Ground-state bootstrap of two planar rotors with dipole-like coupling

The angles φⱼ have period 2π, and nⱼ = −i ∂/∂φⱼ has no cut-off. H = n₁² + 2n₂² + V, with
  V = 2 cos 2φ₁ − 3 cos(φ₁ + φ₂) − cos(φ₁ − φ₂) + 2 cos 2φ₂.
Bound the ground energy E₀ on both sides.

Bounds are rounded outwards (lower ones down, upper ones up). Gaps and growth factors come from the printed numbers.

The ground state is invariant under (φ₁, φ₂) → (−φ₁, −φ₂) and (φ₁, φ₂) → (φ₁ + π, φ₂ + π). For an angle θ, write i[H, θ] = 2κm with [θ, m] = i, and V′ = i[m, V]. The stationarity of m sin tθ is the recursion 2κt⟨m cos tθ m⟩ = ⟨V′ sin tθ⟩ − ½κt³⟨cos tθ⟩. For instance, at t = 1:
  θ = 2φ₁: κ = 4, m = 0.5n₁, V′ = −2 sin 2φ₁ + 1.5 sin(φ₁ + φ₂) + 0.5 sin(φ₁ − φ₂)
    ⟨m cos θ m⟩ = (−4 − 8⟨cos 2φ₁⟩ + ⟨cos(φ₁ + φ₂)⟩ + 3⟨cos(φ₁ − φ₂)⟩ + 4⟨cos 4φ₁⟩ − 3⟨cos(3φ₁ + φ₂)⟩ − ⟨cos(3φ₁ − φ₂)⟩)/32
  θ = φ₁ + φ₂: κ = 3, m = (n₁ + 2n₂)/3, V′ = (−4 sin 2φ₁ + 9 sin(φ₁ + φ₂) − sin(φ₁ − φ₂) − 8 sin 2φ₂)/3
    ⟨m cos θ m⟩ = (9 + ⟨cos 2φ₁⟩ − 9⟨cos(φ₁ + φ₂)⟩ − 12⟨cos(φ₁ − φ₂)⟩ − ⟨cos 2φ₂⟩ + 4⟨cos(3φ₁ + φ₂)⟩ − 9⟨cos(2φ₁ + 2φ₂)⟩ + 8⟨cos(φ₁ + 3φ₂)⟩)/36
  θ = φ₁ − φ₂: κ = 3, m = (n₁ − 2n₂)/3, V′ = (−4 sin 2φ₁ − 3 sin(φ₁ + φ₂) + 3 sin(φ₁ − φ₂) + 8 sin 2φ₂)/3
    ⟨m cos θ m⟩ = (3 + 3⟨cos 2φ₁⟩ − 12⟨cos(φ₁ + φ₂)⟩ − 9⟨cos(φ₁ − φ₂)⟩ − 3⟨cos 2φ₂⟩ + 4⟨cos(3φ₁ − φ₂)⟩ − 3⟨cos(2φ₁ − 2φ₂)⟩ + 8⟨cos(φ₁ − 3φ₂)⟩)/36

For a real periodic F, H is the local energy ε = (H exp F)/exp F plus a positive form in the operators ∂ⱼ − ∂ⱼF. Take
  F = −0.27 cos 2φ₁ + 0.59 cos(φ₁ + φ₂) − 0.16 cos(φ₁ − φ₂) − 0.13 cos 2φ₂
  ∂₁F = 0.54 sin 2φ₁ − 0.59 sin(φ₁ + φ₂) + 0.16 sin(φ₁ − φ₂)
  ∂₂F = −0.59 sin(φ₁ + φ₂) − 0.16 sin(φ₁ − φ₂) + 0.26 sin 2φ₂
  ε = −0.77395 + 1.0144 cos 2φ₁ − 1.3996 cos(φ₁ + φ₂) − 0.8546 cos(φ₁ − φ₂) + 0.8656 cos 2φ₂ + 0.1458 cos 4φ₁ − 0.3186 cos(3φ₁ + φ₂) + 0.0864 cos(3φ₁ − φ₂) + 0.52215 cos(2φ₁ + 2φ₂) + 0.0384 cos(2φ₁ − 2φ₂) − 0.3068 cos(φ₁ + 3φ₂) + 0.0832 cos(φ₁ − 3φ₂) + 0.0676 cos 4φ₂
A sum of squares proves ε ≥ −2.14, so E₀ ≥ −2.14.

At level L, an operator O combines products of up to L of V's exponentials, and of up to L − 1 with one nⱼ. Every state has ⟨O†O⟩ ≥ 0, and the ground state is stationary and has ⟨O†[H, O]⟩ ≥ 0 too. The least and greatest ⟨H⟩ that they allow bound E₀, by exactly checked semidefinite duals. The gap is from the lower bound to the best trial energy, relative to the energy gained from V, −E₀ ≈ 1.70.

L | operators | lower, from ⟨O†O⟩ alone | lower | upper | gap | seconds
1 | 11 | −2.09 | −1.95 | none | 0.15 | 0.1
2 | 43 | −1.712 | −1.6972 | 0.22 | 8.5×10⁻⁴ | 0.7
3 | 99 | −1.69654 | −1.69576303 | −0.49 | 2.5×10⁻⁷ | 10

Trial states give E₀ ≤ −1.42 (a product state) and E₀ ≤ −1.69576261 (all |nⱼ| ≤ 15). With constraints left out at level 2:

restriction | lower | distance from the best trial energy grows by
⟨O†[H, O]⟩ ≥ 0 only at level 1, stationarity kept | −1.707 | ×7.8
no product of two exponentials | −1.725 | ×20
no new operator uses φ₁ + φ₂ | −1.708 | ×8.5
no new operator uses φ₁ − φ₂ | −1.7026 | ×4.8
no new operator uses 2φ₂ | −1.707 | ×7.8

The constraints bound other means too. The last two columns are uncertified.

mean of | certified at level 2, with ⟨H⟩ ≤ the trial energy | an optimum of ⟨O†O⟩ ≥ 0 at level 1 | product state
cos(φ₁ − φ₂) | [−0.443, −0.414] | −0.54 | −0.63
cos(φ₁ + φ₂) | [0.651, 0.668] | 0.69 | 0.63
cos 2φ₁ | [−0.444, −0.421] | −0.49 | −0.55
cos 2φ₂ | [−0.305, −0.292] | −0.40 | −0.38
n₁² | [0.555, 0.597] | 0.48 | 0.81
n₁n₂ | [0.1995, 0.2092] | 0.16 | 0 within 10⁻⁴
n₂² | [0.361, 0.379] | 0.38 | 0.45

The mean of −cos(φ₁ − φ₂) is provably positive, so that term is frustrated. Second-order perturbation theory gives −2.417, which is provably too low. The harmonic approximation min V + ½Σω, with min V ≈ −6 and ω ≈ 3.86, 6.72, gives −0.71, which is provably too high.